Boundary terms in a cluster bound for the Emery model on the Cu₂O₃ ladder

Spin-½ holes move on an infinite one-dimensional lattice with sites A, B, C, D and E in each cell. A and B are copper, and the rest oxygen. Each cell's bonds, with the far end's cell offset in brackets, are of three types:
  α (Cu–O): A–C, B–D, C–A(1), D–B(1), with t = 1
  β (Cu–O): A–E, B–E, with t = 1
  γ (O–O): C–E, D–E, C–E(1), D–E(1), with t = 0.5
Coordination numbers are 3 for A and B, 4 for C and D, and 6 for E.

  H = −Σ_bonds t T_ij + Σ_sites [U d_i + ε n_i],

with T_ij = Σ_σ (c†_iσ c_jσ + h.c.), n_i = n_i↑ + n_i↓ and d_i = n_i↑ n_i↓. Here U = 6, ε = 0 on A and B; U = 4, ε = 2 on C, D and E. There are n = 3/5 holes per site, or 3 per cell, and e is the ground-state energy per site.

Take the cluster C0 A1 B1 C1 E1, with sites numbered 1 to 5 in that order. Sites are named by position, so B1 is site B of cell 1. Which equalities between the means of equivalent operators raise its lower bound on e most, starting from equal weights?

Bounds are rounded outwards (lower ones down, upper ones up). Gaps and percentages come from the printed numbers.

Averaging a ground state over the lattice's symmetries keeps its energy and gives equivalent terms equal means. The equivalent sites are A ~ B and C ~ D. So if a cluster operator h has the same total coefficient, for each type of term, as one cell of H − μ Σ n_i, then 5e − 3μ = ⟨h⟩, which is at least the lowest level λ of h over all sectors of particle number and Sᶻ. Each bound has its own best μ, and a cluster's means refer to a mixture of the lowest states of h with the right density. The cluster has the bonds α 12 24, β 25 35, γ 15 45. Equal weights give
  h = −2(T_12 + T_24) − (T_15 + T_25 + T_35 + T_45) + 6(d_2 + d_3) + 4(d_1 + d_4 + d_5) + 2(n_1 + n_4 + n_5) − μ[(n_1 + n_2 + n_3 + n_4 + n_5)],
and e ≥ −0.8070 at μ ≈ 1.81. The largest sector has 100 states. Some of the means that should agree are (uncertified)
  d_2 0.111, d_3 0.004;
  T_25 0.973, T_35 0.501;
  n_2 0.840, n_3 0.941.

Upper bounds come from trial states. Uncorrelated sites, filled at random so as to minimize just the on-site terms, have energy 0.4. A Hartree–Fock state in a doubled cell (local spins up to 0.31, hardly any net spin) gives e ≤ −0.3090. Matrix-product states of bond dimension 16, 40 and 100 give e ≤ −0.4057, −0.4265 and −0.4320. A gap is the distance from a lower bound to −0.4320, relative to the energy 0.4 + 0.4320 = 0.8320 gained over the uncorrelated sites.

If operators F and G are equivalent in the lattice, a multiple of F − G may be added to h, and the best one forces ⟨F⟩ = ⟨G⟩. Below, operators are averaged over the permutations generated by (1 4). We write S_i for the spin at i, X_ij = Σ_σ (c†_iσ c_jσ + h.c.) n_i,−σ, Y_ij = Σ_σ (c†_iσ c_jσ + h.c.)(n_i,−σ − n_j,−σ)² and R_kij = c†_k↑ c†_k↓ (c_i↓ c_j↑ + c_j↓ c_i↑) + h.c. For the five types of operator whose means disagree most, among simple ones on up to three orbitals, imposing just the most violated relation gives
  n_3 T_25 − n_2 T_35, with mean 0.516: e ≥ −0.7772;
  T_25 − T_35, with mean 0.472: e ≥ −0.7812;
  Y_25 − Y_35, with mean 0.400: e ≥ −0.7659;
  X_25 − X_35, with mean 0.339: e ≥ −0.7513;
  n_2 S_3·S_5 − n_3 S_2·S_5, with mean 0.120: e ≥ −0.7760.
Each step below makes such trials and keeps the best, reoptimizing all coefficients. An arrow is a translation, and ~ another symmetry.
step | F | G | their sites | ⟨F⟩, ⟨G⟩ before | both after | lower bound | its rise as a share of the starting gap
1 | X_25 | X_35 | A1 E1 ~ B1 E1 | 0.394, 0.055 | 0.266 | −0.7513 | 15%
2 | n_3 | n_2 | B1 ~ A1 | 0.978, 0.729 | 0.850 | −0.7154 | 10%
3 | d_2 T_35 | d_3 T_25 | A1 B1 E1 ~ B1 A1 E1 | 0.090, 0.015 | 0.042 | −0.6902 | 6.7%
4 | d_2 | d_3 | A1 ~ B1 | 0.091, 0.055 | 0.070 | −0.6810 | 2.5%
5 | X_32 | X_23 | B1 A1 ~ A1 B1 | 0.079, 0.014 | 0.034 | −0.6778 | 0.9%
6 | T_35 | T_25 | B1 E1 ~ A1 E1 | 0.869, 0.774 | 0.809 | −0.6762 | 0.4%
7 | R_325 | R_235 | B1 A1 E1 ~ A1 B1 E1 | 0.022, −0.006 | 0.006 | −0.6754 | 0.2%
8 | X_52 | X_53 | E1 A1 ~ E1 B1 | 0.167, 0.154 | 0.162 | −0.6752 | 0.1%
9 | n_2 S_3·S_5 | n_3 S_2·S_5 | A1 B1 E1 ~ B1 A1 E1 | −0.092, −0.096 | −0.094 | −0.6751 | 0.03%

At step 2 the largest mismatch, 0.348 between n_3 T_25 and n_2 T_35, would have gained 0.0144, against 0.0359 for the one kept. Steps 1, 3, 5, 7, 8 and 9 bring in operators that h did not contain. Rounded to three decimals, the final certificate, at μ = 1.47, adds to h
  0.647(X_25 − X_35) + 1.647(n_3 − n_2) + 0.212(d_2 T_35 − d_3 T_25) + 4.029(d_2 − d_3) + 0.306(X_32 − X_23) + 0.198(T_35 − T_25) + 0.226(R_325 − R_235) + 0.131(X_52 − X_53) + 0.23(n_2 S_3·S_5 − n_3 S_2·S_5).
With 0, 1, 2, … holes the lowest levels are about 0.00, −5.20, −7.785, −7.785, −7.785, −6.61, −3.35, 0.46, 5.93, 12.49, 21.30. The proved minimum gives e ≥ [−7.7854 + 1.47 × 3]/5 ≥ −0.6751.

Optimizing the weights of H's terms imposes 3 relations and gives −0.6897. Whole families, with P_ij = c†_i↑ c†_i↓ c_j↓ c_j↑ + h.c. and S_ij = ½ c†_i σ c_j + h.c. (σ being the Pauli matrices), add to that:
family | more relations | lower bound | share of that gap closed
+ X_ij | 3 | −0.6756 | 5.5%
+ n_k S_i·S_j | 1 | −0.6773 | 4.8%
+ S_i·S_j | 1 | −0.6792 | 4.1%
+ Y_ij | 1 | −0.6820 | 3.0%
+ n_i n_j | 1 | −0.6823 | 2.9%
+ n_k T_ij | 1 | −0.6865 | 1.2%
+ d_k S_i·S_j | 1 | −0.6867 | 1.2%
+ R_kij | 1 | −0.6876 | 0.8%
+ S_k·S_ij | 1 | −0.6883 | 0.5%
+ n_i d_j | 3 | −0.6893 | 0.2%
+ d_i d_j | 1 | −0.6895 | 0.1%
+ the families on up to two orbitals together | 11 | −0.6749 | 5.7%
+ the families on up to three orbitals together | 17 | −0.6747 | 5.8%
The first eight families' largest mismatches at the optimized weights are X_25 0.313 against X_35 0.198; n_2 S_3·S_5 −0.039 against n_3 S_2·S_5 −0.132; S_3·S_5 −0.049 against S_2·S_5 −0.130; Y_25 0.430 against Y_35 0.303; n_2 n_5 0.358 against n_3 n_5 0.309; n_3 T_25 0.761 against n_2 T_35 0.705; d_2 S_3·S_5 −0.001 against d_3 S_2·S_5 −0.008; R_325 0.034 against R_235 −0.008.
The families d_k T_ij and P_ij, with two relations in all, gain next to nothing alone and have no row. The last row took 0.1 s from a warm start, and the nine chosen relations reach 99.7% of its gain over their starting point.

The gap 0.2427 of the best bound splits among the terms of H by the difference of their uncertified means:
term | coefficient per site | mean in the bound | in the best trial state | part of the gap
d_i on A and B | 2.4 | 0.0757 | 0.0574 | −0.0439
d_i on C and D | 1.6 | 0.0187 | 0.0173 | −0.0022
n_i on C and D | 0.8 | 0.4183 | 0.4103 | −0.0064
d_i on E | 0.8 | 0.0286 | 0.0306 | 0.0016
n_i on E | 0.4 | 0.4802 | 0.5273 | 0.0188
T_ij on α bonds | −0.8 | 1.0581 | 0.7776 | 0.2244
T_ij on β bonds | −0.4 | 0.8081 | 0.8914 | −0.0333
T_ij on γ bonds | −0.4 | 0.6651 | 0.4562 | 0.0836
These approximate parts add up to 0.2426.

Result: −0.6747 ≤ e ≤ −0.4320, a gap of 29%. The lower bound comes from adding the families on up to three orbitals together, by a separate certificate that is not shown. The best mean-field energy found, −0.3090, is too high by 0.1230 to 0.3657.